7 repelling beads joined by 10 springs

Classical beads a to g move in three dimensions. Each of the springs ab, bc, bd, bf, cd, ce, de, df, ef, eg has the energy r²/2, and each of the 21 pairs of beads adds 1/r, r being their distance. Springs can cross. Enclose the lowest energy E₀.

Bounds are rounded outwards (lower ones down, upper ones up), the best c down, and energies in other dimensions up. Gaps come from the printed bounds.

For any w > 0, 1/r ≥ m(w) − wr²/2 with m = (3/2)w^(1/3), and equality at w = 1/r³. Giving each pair a weight w leaves Σ m(w) plus a quadratic form in the positions, with the matrix Ω = L − L(w), where L is the springs' graph Laplacian and L(w) that of the weights. So Ω ⪰ 0 proves E₀ ≥ Σ m(w).

Equal weights. The degrees are 1, 4, 3, 4, 4, 3, 1, and det(λ − L) = λ(λ − 3)(λ − 5)(λ² − 5λ + 3)(λ² − 7λ + 7). Its lowest nonzero root, 0.6972, must cover the eigenvalue 7w of L(w), so w = 0.0996 and E₀ ≥ 14.60.

Paths. There are 10, 8, 2, 1 pairs at graph distances D = 1, 2, 3, 4. Try w = c/D³. By Cauchy–Schwarz a pair's r² is at most D times the sum of r² along a shortest path, so it loads each spring there by c/D², shared equally among such paths. The loads, divided by c, are
ab eg: 1 + 3/4 + 1/9 + 1/16 = 1.9236
bc bf ce ef: 1 + (5/3)/4 + (2/3)/9 + (1/3)/16 = 1.5116
bd de: 1 + (4/3)/4 + (2/3)/9 + (1/3)/16 = 1.4282
cd df: 1 + (1/3)/4 = 1.0833
Loads up to 1 keep Ω ⪰ 0, so c ≈ 0.5199. The unrounded c gives m ≈ 1.2061, 0.6031, 0.4020, 0.3015 and E₀ ≥ 17.99. Testing Ω directly allows c = 0.6073, for 18.94.

Free weights. E is convex in the Gram matrix of the beads, so its minimum in 6 dimensions is easy to find, and its unrounded distances give the best w, here rounded down.
pairs | D | r | w | m
ab eg | 1 | 1.282 | 0.474 | 1.16955
bc bf ce ef | 1 | 1.210 | 0.564 | 1.23932
bd de | 1 | 1.091 | 0.769 | 1.37425
cd df | 1 | 0.964 | 1.11 | 1.55310
ac af cg fg | 2 | 2.349 | 0.0771 | 0.63842
ad dg | 2 | 2.322 | 0.0799 | 0.64606
be | 2 | 1.900 | 0.145 | 0.78804
cf | 2 | 1.493 | 0.3 | 1.00415
ae bg | 3 | 3.179 | 0.0311 | 0.47171
ag | 4 | 4.453 | 0.0113 | 0.33660
Ω has the diagonal 0.25, 1.453, 0.308, 0.082, 1.453, 0.308, 0.25, and exact elimination finds only the positive pivots 0.250, 0.344, 0.07, 0.03, 0.05, 0.002. So E₀ ≥ 20.069. Weights of 14 digits (<0.01 s) give 20.080587, and with the best of 150 descents in 3D,
20.080587 ≤ E₀ ≤ 20.080588.

Relative to the upper bound, the gap is 27% with equal weights, 10% with paths, 5.7% with the best c and under 0.0001% with free weights. The relaxed optimum spans 3 dimensions (numerically), with Σx² = 11.7, 1.11, 0.326 along its principal axes. The best energies found in 1D (22.4641) and in 2D (20.2044) obey the same bound.